Glauber dynamics of a lattice gas on the martini lattice

Every site of the martini lattice, a honeycomb with every second site replaced by a triangle (each triangle site has 2 triangle bonds and 1 linking bond; each lone site has 3 linking bonds) has a particle (●) or none (○). A configuration's weight has a factor 1/2 per triangle bond with both ends occupied, 0 per linking bond with both ends occupied, 1/3 per particle on triangle sites and 1/2 per particle on lone sites. At rate 1 each site is redrawn given the rest. Bound the generator's least nonzero decay rate Δ, for all large periodic systems whose sides are multiples of 6 cells.

All bounds and ranges are rounded outwards (lower limits down, upper ones up). The percentage width comes from the printed bounds.

Dobrushin's bound. A one-site difference between two coupled copies heals at rate 1. It spreads to a neighbour no faster than its influence, the total variation by which it changes that neighbour's law. So Δ ≥ 1 − Σ influence. Throughout, outside neighbours are treated as independent, even if shared or adjacent, which only adds cases. A site's law, as one neighbour (the partner) changes, with one row for each value of its odds:
other neighbours | odds ●:○ without the partner | P(●) if the partner is ●, ○ | influence
triangle site, triangle bond:
triangle ●, linking ● | 0:1 | 0, 0 | 0
triangle ●, linking ○ | 1:6 | 1/13, 1/7 | 6/91
triangle ○, linking ○ | 1:3 | 1/7, 1/4 | 3/28
triangle site, linking bond:
triangle ●● | 1:12 | 0, 1/13 | 1/13
triangle ●○ | 1:6 | 0, 1/7 | 1/7
triangle ○○ | 1:3 | 0, 1/4 | 1/4
lone site, linking bond:
linking ●● | 0:1 | 0, 0 | 0
linking ○○ | 1:2 | 0, 1/3 | 1/3
Here weighting triangle and lone sites 5:6 multiplies each term by the neighbour's weight over the site's, and 1 − max(2·3/28 + (6/5)·1/3, (5/2)·1/4) gives Δ ≥ 3/8.

Pairs. Minus the generator is a sum H of projectors hₓ = 1 − (conditional average over site x), which commute unless adjacent, so H² ≥ H + Σ{h,h′} over bonds. Also {h,h′} ≥ −c(th + h′/t) for any t > 0, with c the two sites' maximal correlation given the rest. The largest distinct values:
bond | their odds without each other | joint weights | c²
triangle | 1:6, 1:6 | [[1,12], [12,72]] | 72²/(13·84·13·84) = 36/8281
triangle | 1:6, 1:3 | [[1,6], [12,36]] | 36²/(7·48·13·42) = 9/1274
triangle | 1:3, 1:3 | [[1,6], [6,18]] | 18²/(7·24·7·24) = 9/784
linking | 1:12, 1:2 | [[0,1], [6,12]] | 6²/(1·18·6·13) = 1/39
linking | 1:6, 1:2 | [[0,1], [3,6]] | 3²/(1·9·3·7) = 1/21
linking | 1:3, 1:2 | [[0,2], [3,6]] | 6²/(2·9·3·8) = 1/12
So c ≤ 3/28 on triangle bonds and 0.2887 on linking bonds. Then weighting triangle and lone sites 5:7 multiplies each term by the neighbour's weight over the site's, and 1 − max(2·3/28 + (7/5)·0.2887, (15/7)·0.2887) gives Δ ≥ 0.381.

The coefficient of h may depend on the other sites, which h leaves alone. An exact check shows {h,h′} + ah + a′h′ ≥ 0 with these a, listed by the site's odds without its partner, for partner ●, ○ (a dash where h vanishes):
triangle site, triangle bond: 1:6 → 0.23, 0.06; 1:3 → 0.29, 0.08
triangle site, linking bond: 1:12 → –, 0.14; 1:6 → –, 0.25; 1:3 → –, 0.44
lone site, linking bond: 1:2 → –, 0.2
Over its bonds, a site's a add up to 2·0.23 + 0.14 = 0.6 amid triangle ●●, linking ○ (triangle); 0.06 + 0.29 + 0.25 = 0.6 amid triangle ●○, linking ○ (triangle); 2·0.08 + 0.44 = 0.6 amid triangle ○○, linking ○ (triangle); 3·0.2 = 0.6 amid linking ○○○ (lone). The largest possible sum is 0.6, so Δ ≥ 0.4.

Clusters. A semidefinite program shares the products in H² among the bonds and the connected sets of k sites, so that each set's Σb{h,h′} + Σah is ≥ 0 for every boundary. Then Δ ≥ 1 − Σa, summed over the sets that contain a site.
k | shapes | boundary cases | Δ ≥ (each a constant) | Δ ≥ (each a depends on the neighbours) | unknowns in the latter | seconds
2 | 2 | 11 | 0.381 | 0.420 | 8 | 0.02
3 | 3 | 38 | 0.498 | 0.512 | 30 | 0.07
4 | 4 | 73 | 0.539 | 0.552 | 53 | 0.3
5 | 5 | 161 | 0.546 | 0.557 | 97 | 1
Without the positive products of non-neighbours, k = 5 gives 0.475.

Upper bound. Δ ≤ ⟨H²⟩/⟨H⟩ for any test function. Take Σεₓuₓ, with u = 1, 0 on ●, ○ and ε having phases in multiples of π/3 whose differences have mean cosine −1/2 on triangle bonds and −1 on linking bonds (averaging over the pattern's symmetric images gives every such bond that mean), of size 2:3 on triangle and lone sites. With dₓ = hₓuₓ, the ratio is 1 + 2Σ_bonds Re(ε*ε′)⟨dd′⟩/Σ_sites |ε|²⟨d²⟩. Each average lies between its extremes over all boundary conditions of a surrounding patch:
patch | ⟨d²⟩ triangle | ⟨d²⟩ lone | ⟨dd′⟩ triangle | ⟨dd′⟩ linking | Δ ≤
6 sites (0.02 s) | 0.117 to 0.177 | 0.116 to 0.169 | 0.0085 to 0.0186 | 0.0246 to 0.0404 | 0.730
10 sites (0.03 s) | 0.122 to 0.138 | 0.116 to 0.134 | 0.009 to 0.0114 | 0.0246 to 0.0319 | 0.653
14 sites (0.05 s) | 0.13 to 0.138 | 0.124 to 0.134 | 0.0097 to 0.0114 | 0.025 to 0.0282 | 0.645
20 sites (0.9 s) | 0.132 to 0.137 | 0.128 to 0.133 | 0.0107 to 0.0113 | 0.0271 to 0.0282 | 0.612
Per cell, the last is 1 + (−12·0.0107 − 36·0.0271)/(12·0.137 + 9·0.133). So 0.557 ≤ Δ ≤ 0.612, a width of 9.0% of the upper bound.